A sum of squares for a compass model in a field on an infinite chain with bonds up to third neighbours

Each site has a spin ½ with Pauli matrices X, Y, Z, and a string is a product of these. H is the sum of h over all shifts of the site numbers. Enclose the ground-state energy per site, e₀, for
  (a) h = 3X₁X₂ + Z₁Z₃ + Y₁Y₄ − Y₁
  (b) h = −X₁X₂ − 2Y₁Y₃ − Z₁Z₄ − Y₁

Bounds are rounded outwards (lower ones down, upper ones up). Unless stated otherwise, percentages come from the rounded numbers as printed.

(a) Giving each term its own lowest eigenvalue, e₀ ≥ −6. The aim is to write the energy as a constant plus squares A†A, whose means cannot be negative. H is unchanged by shifts. Average the ground state over them, and write ≃ between operators that then have equal means. In A†A, two strings with real coefficients leave a cross term only if they commute, and a relative factor i reverses that. Take
  A₁ = 10 + 5X₁X₂ + 4X₂X₃ + 3Z₂Z₄ + 3Y₂Y₅ − 2Y₂
    A₁² = 163 + 100X₁X₂ + 80X₂X₃ + 60Z₂Z₄ + 60Y₂Y₅ − 40Y₂ + 40X₁X₃ − 12Y₅ ≃ 163 + 180X₁X₂ + 60Z₁Z₃ + 60Y₁Y₄ − 52Y₁ + 40X₁X₃
  A₂ = 4X₁ − 4X₃ + iZ₃
    A₂†A₂ = 33 − 32X₁X₃ − 8Y₃ ≃ 33 − 32X₁X₃ − 8Y₁
Let W = A₁² + A₂†A₂, and compare it with the energy term by term:
operator | coefficient in W | in 60h
X₁X₂ | 180 | 180
Z₁Z₃ | 60 | 60
Y₁Y₄ | 60 | 60
Y₁ | −52 − 8 = −60 | −60
X₁X₃ | 40 − 32 = 8 | 0
1 | 163 + 33 = 196 | 0
So 60h ≃ W − 196 − 8X₁X₃. As ⟨W⟩ ≥ 0 and no string's mean exceeds 1 in size, e₀ ≥ (−196 − 8)/60 = −17/5 = −3.4.

For an upper bound, take the state (unnormalized, with Z = 1 on ↑), repeated every two sites:
  7|↑↑⟩ + (7 + i)|↑↓⟩ + (−7 + i)|↓↑⟩ − 7|↓↓⟩ on sites 1 and 2, with ⟨X₁⟩ = −98/99, ⟨Y₁⟩ = ⟨Y₂⟩ = 14/99, ⟨Z₁⟩ = ⟨Z₂⟩ = 0, ⟨X₂⟩ = 98/99, ⟨X₁X₂⟩ = −97/99
A term's mean is the product of its parts' means in the blocks. The terms of h and of its shift by 1 give e₀ ≤ [3·(−97/99) + (14/99)·(14/99) − 14/99 + 3·(98/99)·(−98/99) + (14/99)·(14/99) − 14/99]/2 ≤ −3.0609.

Hence −3.4 ≤ e₀ ≤ −3.0609, a gap of 11% of the trial energy's depth below the spectrum's mean (at 0). A ring of 12 sites gives −3.146 (uncertified). Of the unrounded lower bound's slack in that ring, in shares rounded to add up, the squares in turn hold 90%, 8%, and the leftover terms 2%.

(b) Term by term, e₀ ≥ −5. Average as before. Take
  A₁ = 3Z₁Z₄ − 6Y₁ + 5Y₃ + 5iX₁Z₄
    A₁†A₁ = 95 + 30Z₁Y₃Z₄ − 30Y₁ − 60Y₁Y₃ − 60Z₁Z₄
  A₂ = 10 − 2Z₁Z₄ − 5Y₂Y₄ − X₃X₄ − 2X₄X₅ − 4Y₄ + iX₂Z₅
    A₂†A₂ = 151 − 40Z₁Z₄ − 100Y₂Y₄ − 20X₃X₄ − 40X₄X₅ − 80Y₄ + 40Y₂ − 10Z₂Y₄Z₅ + 4X₃X₅ − 4X₂X₄Y₅ ≃ 151 − 40Z₁Z₄ − 100Y₁Y₃ − 60X₁X₂ − 40Y₁ − 10Z₁Y₃Z₄ + 4X₁X₃ − 4X₁X₃Y₄
  A₃ = X₃X₄ + 2iX₁Z₄ − iX₃Z₄ − 2iX₁Y₃Z₄
    A₃†A₃ = 10 + 4X₁X₃Y₄ − 2Y₄ − 4X₁X₃ − 8Y₃ ≃ 10 + 4X₁X₃Y₄ − 10Y₁ − 4X₁X₃
Let W = A₁†A₁ + 3A₂†A₂ + 3A₃†A₃:
operator | in W | in 180h
X₁X₂ | 3·(−60) = −180 | −180
Y₁Y₃ | −60 + 3·(−100) = −360 | −360
Z₁Z₄ | −60 + 3·(−40) = −180 | −180
Y₁ | −30 + 3·(−40) + 3·(−10) = −180 | −180
Z₁Y₃Z₄ | 30 + 3·(−10) = 0 | 0
X₁X₃ | 3·4 + 3·(−4) = 0 | 0
X₁X₃Y₄ | 3·(−4) + 3·4 = 0 | 0
1 | 95 + 3·151 + 3·10 = 578 | 0
So 180h ≃ W − 578. As ⟨W⟩ ≥ 0, e₀ ≥ −289/90 ≥ −3.2112.

For an upper bound, take the state, repeated every two sites:
  7|↑↑⟩ + 6i|↑↓⟩ + 6i|↓↑⟩ − 7|↓↓⟩ on sites 2 and 5, with ⟨X₂⟩ = ⟨Z₂⟩ = ⟨X₅⟩ = ⟨Z₅⟩ = 0, ⟨Y₂⟩ = ⟨Y₅⟩ = 84/85, ⟨Z₂Z₅⟩ = 13/85
The terms of h and of its shift by 1 give e₀ ≤ [−2·(84/85)·(84/85) − 84/85 − 2·(84/85)·(84/85) − 13/85 − 84/85]/2 ≤ −3.0179.

Hence −3.2112 ≤ e₀ ≤ −3.0179, a gap of 6.4% of the trial energy's depth below the spectrum's mean (at 0). A ring of 12 sites gives −3.101. The squares hold 24%, 72%, 4%.